Ground-state bootstrap of two planar rotors with gear-like coupling

The angles φⱼ have period 2π, and nⱼ = −i ∂/∂φⱼ has no cut-off. H = n₁² + n₂² + V, with
  V = −2 cos φ₁ − 4 cos(2φ₁ + φ₂).
Bound the ground energy E₀ on both sides.

Bounds are rounded outwards (lower ones down, upper ones up). Gaps and growth factors come from the printed numbers.

The ground state is invariant under (φ₁, φ₂) → (−φ₁, −φ₂). For an angle θ, write i[H, θ] = 2κm with [θ, m] = i, and V′ = i[m, V]. The stationarity of m sin tθ is the recursion 2κt⟨m cos tθ m⟩ = ⟨V′ sin tθ⟩ − ½κt³⟨cos tθ⟩. For instance, at t = 1:
  θ = 2φ₁ + φ₂: κ = 5, m = 0.4n₁ + 0.2n₂, V′ = 0.8 sin φ₁ + 4 sin(2φ₁ + φ₂)
    ⟨m cos θ m⟩ = 0.2 + 0.04⟨cos(φ₁ + φ₂)⟩ − 0.25⟨cos(2φ₁ + φ₂)⟩ − 0.04⟨cos(3φ₁ + φ₂)⟩ − 0.2⟨cos(4φ₁ + 2φ₂)⟩
  θ = φ₁: κ = 1, m = n₁, V′ = 2 sin φ₁ + 8 sin(2φ₁ + φ₂)
    ⟨m cos θ m⟩ = 0.5 − 0.25⟨cos φ₁⟩ − 0.5⟨cos 2φ₁⟩ + 2⟨cos(φ₁ + φ₂)⟩ − 2⟨cos(3φ₁ + φ₂)⟩

For a real periodic F, H is the local energy ε = (H exp F)/exp F plus a positive form in the operators ∂ⱼ − ∂ⱼF. Take
  F = 0.5 cos φ₁ + 0.5 cos(2φ₁ + φ₂)
  ∂₁F = −0.5 sin φ₁ − sin(2φ₁ + φ₂)
  ∂₂F = −0.5 sin(2φ₁ + φ₂)
  ε = −0.75 − 1.5 cos φ₁ + 0.125 cos 2φ₁ − 0.5 cos(φ₁ + φ₂) − 1.5 cos(2φ₁ + φ₂) + 0.5 cos(3φ₁ + φ₂) + 0.625 cos(4φ₁ + 2φ₂)
A sum of squares proves ε ≥ −3.5, so E₀ ≥ −3.5. With more harmonics,
  F = 1.16 cos φ₁ − 0.05 cos 2φ₁ + 0.36 cos(φ₁ + φ₂) + 0.37 cos(2φ₁ + φ₂) − 0.02 cos(3φ₁ + φ₂) − 0.01 cos(4φ₁ + 2φ₂)
  ε = −1.15265 − 1.0718 cos φ₁ − 0.3436 cos φ₂ + 0.5016 cos 2φ₁ − 0.1472 cos(φ₁ + φ₂) + 0.036 cos(φ₁ − φ₂) − 0.116 cos 3φ₁ − 1.6258 cos(2φ₁ + φ₂) + 0.005 cos 4φ₁ + 0.644 cos(3φ₁ + φ₂) + 0.1256 cos(2φ₁ + 2φ₂) − 0.1436 cos(4φ₁ + φ₂) + 0.446 cos(3φ₁ + 2φ₂) + 0.006 cos(5φ₁ + φ₂) + 0.11345 cos(4φ₁ + 2φ₂) − 0.0982 cos(5φ₁ + 2φ₂) + 0.006 cos(6φ₁ + 2φ₂) − 0.0216 cos(5φ₁ + 3φ₂) − 0.037 cos(6φ₁ + 3φ₂) + 0.0028 cos(7φ₁ + 3φ₂) + 0.001 cos(8φ₁ + 4φ₂)
Now ε ≥ −2.92, so E₀ ≥ −2.92.

At level L, an operator O combines products of up to L of V's exponentials, and of up to L − 1 with one nⱼ. Every state has ⟨O†O⟩ ≥ 0, and the ground state is stationary and has ⟨O†[H, O]⟩ ≥ 0 too. The least and greatest ⟨H⟩ that they allow bound E₀, by exactly checked semidefinite duals. The gap is from the lower bound to the best trial energy, relative to the energy gained from V, −E₀ ≈ 2.65.

L | operators | lower, from ⟨O†O⟩ alone | lower | upper | gap | seconds
1 | 7 | −3.17 | −3.02 | none | 0.14 | 0.09
2 | 23 | −2.714 | −2.674 | 0.21 | 0.0073 | 0.3
3 | 51 | −2.672 | −2.6557 | −2.19 | 4.3×10⁻⁴ | 2
4 | 91 | −2.6616 | −2.654579 | −2.46 | 6.0×10⁻⁶ | 12

Trial states give E₀ ≤ −2.17 (a product state) and E₀ ≤ −2.654563 (all |nⱼ| ≤ 15). With constraints left out at level 3:

restriction | lower | distance from the best trial energy grows by
no exponential multiplies an nⱼ | −2.700 | ×40
only multiples of one term's angle | −2.672 | ×15
⟨O†[H, O]⟩ ≥ 0 only at level 2, stationarity kept | −2.6615 | ×6.1
no product of three exponentials | −2.6581 | ×3.1
no new operator uses 2φ₁ + φ₂ | −2.670 | ×14

The constraints bound other means too. The last two columns are uncertified.

mean of | certified at level 3, with ⟨H⟩ ≤ the trial energy | an optimum of ⟨O†O⟩ ≥ 0 at level 1 | product state
cos(2φ₁ + φ₂) | [0.6038, 0.6110] | 0.64 | 0.49
cos φ₁ | [0.8206, 0.8260] | 0.82 | 0.89
n₁² | [1.073, 1.094] | 0.77 | 1.08
n₁n₂ | [0.377, 0.390] | 0.25 | 0 within 10⁻⁴
n₂² | [0.329, 0.348] | 0.26 | 0.49

Second-order perturbation theory gives −3.600, which is provably too low. The harmonic approximation min V + ½Σω, with min V ≈ −6 and ω ≈ 0.86, 6.58, gives −2.28, which is provably too high.